Classical spins with compass terms on the lattice of corner-sharing octahedra, with J₁ and K₂

The infinite lattice of corner-sharing octahedra consists of the integer points (x, y, z) with exactly one odd coordinate, with metric R² = x² + y² + z². Each site has a classical unit vector S in three dimensions, and each pair of class 1 has the energy J₁ S·S′ and each pair of class 2 has the energy K₂(n·S)(n·S′). For the separation (x, y, z) from S to S′, n is the shortest integer vector along it.

class | R² | example | pairs per site
1 | 2 | (1,0,0) to (0,1,0) | 4
2 | 4 | (0,1,0) to (2,1,0), ends share 2 class-1 neighbours | 2

Bound the ground-state energy per site, E₀, for (J₁, K₂) = (4, −3), (−5, −1), (5, 1) and (−1, 2).

Decimal bounds are rounded outwards (lower ones down, upper ones up). Gaps come from the printed bounds.

The Luttinger–Tisza method relaxes |S| = 1 on every site to ⟨|S|²⟩ = 1 on average. The energy is then a quadratic form in Fourier modes, so E₀ ≥ min λ(k), where λ is the lowest eigenvalue of Λ = ½ Σ M e^(ik·r), summed over the separations r from one sublattice to another, with M the matrix of a bond S·MS′. Here k·r = ux + vy + wz, and the sublattices are those of (0,0,1), (0,1,0) and (1,0,0). The nonzero upper entries are
Λ(1x,1x) = Λ(2x,2x) = K₂ cos 2u
Λ(1x,2x) = Λ(1y,2y) = Λ(1z,2z) = 2J₁ cos v cos w
Λ(1x,3x) = Λ(1y,3y) = Λ(1z,3z) = 2J₁ cos u cos w
Λ(1y,1y) = Λ(3y,3y) = K₂ cos 2v
Λ(2x,3x) = Λ(2y,3y) = Λ(2z,3z) = 2J₁ cos u cos v
Λ(2z,2z) = Λ(3z,3z) = K₂ cos 2w

Symmetric points of the zone, with some exact eigenvalues, are:
k₁ = (0°, 0°, 0°): K₂ − 2J₁ (×3), and six more
k₂ = (90°, 0°, 0°): −2J₁ − K₂, 0, 2J₁ − K₂, K₂ (×2), and four more
k₃ = (90°, 90°, 0°): −K₂ (×4), 0 (×3), K₂ (×2)
k₄ = (90°, 90°, 90°): −K₂ (×6), 0 (×3)

For (4, −3), the largest singular value of M is 4 in class 1 and 3 in class 2, so term by term E₀ ≥ −4·4 − 2·3 = −22.
In floating point, λ = −11, −9.6394, −3, 0 at the symmetric points. The least found is −11, at k₁. A grid of N steps along each reciprocal period misses at most B(2π/N)²/8, where B sums bounds on Λ's second derivatives in those phases. With B = 15, the grids N = 8, 64, 8192 (refined only where needed, in interval arithmetic) each have the least λ = −11, and so prove E₀ ≥ −12.2, −11.019, −11.0001, in 0.7 s.
Coplanar spins with periods (2,0,0), (0,2,0), (0,0,2), pointing along [0,−1,1] at (1,0,0); [1,0,−1] at (0,1,0); [−1,1,0] at (0,0,1), have energies per site, coupling by coupling, of (−8, −3) and E = −11. So −11.0001 ≤ E₀ ≤ −11. Relative to the size of the upper bound, the gaps were 100% (terms) and 0.00091% (Luttinger–Tisza, all from the grid and rounding).

For (−5, −1), the largest singular value of M is 5 in class 1 and 1 in class 2, so term by term E₀ ≥ −4·5 − 2·1 = −22.
Here λ = −20.6740, −10.5125, −1, 0 at the symmetric points. The least found is −20.6740, at k₁. With B = 15, the grids N = 8, 64, 8192 each have the least λ = −20.67399, and so prove E₀ ≥ −21.9, −20.693, −20.6740, in 0.5 s.
Noncoplanar spins with periods (2,0,0), (0,2,0), (0,0,2), pointing along [1127,−1163,−1173] at (1,0,0); [1165,−1125,−1173] at (0,1,0); [1165,−1163,−1135] at (0,0,1), have energies (−19.99278, −0.68121) and E ≤ −20.6739. So −20.6740 ≤ E₀ ≤ −20.6739. The gaps were 6.4% (terms) and 0.00048% (Luttinger–Tisza, all from the grid and rounding).

For (5, 1), the largest singular value of M is 5 in class 1 and 1 in class 2, so term by term E₀ ≥ −4·5 − 2·1 = −22.
Here λ = −9.6740, −11, −1, −1 at the symmetric points. The least found is −11, at k₂. With B = 15, the grids N = 8, 64, 8192 each have the least λ = −11, and so prove E₀ ≥ −12.2, −11.019, −11.0001, in 2 s.
Noncoplanar spins, optimized in the 24-site cell with periods (4,0,0), (0,4,0), (0,0,4) (directions not listed), have energies (−10, −1) and E = −11. So −11.0001 ≤ E₀ ≤ −11. The gaps were 100% (terms) and 0.00091% (Luttinger–Tisza, all from the grid and rounding).

For (−1, 2), the largest singular value of M is 1 in class 1 and 2 in class 2, so term by term E₀ ≥ −4·1 − 2·2 = −8.
Here λ = −2.8284, −4, −2, −2 at the symmetric points. The least found is −4, at k₂. With B = 15/2, the grids N = 8, 64, 8192 each have the least λ = −4, and so prove E₀ ≥ −4.58, −4.0091, −4.0001, in 2 s.
Noncoplanar spins, optimized in the 24-site cell with periods (4,0,0), (0,4,0), (0,0,4) (directions not listed), have energies (−2, −2) and E = −4. So −4.0001 ≤ E₀ ≤ −4. The gaps were 100% (terms) and 0.0025% (Luttinger–Tisza, all from the grid and rounding).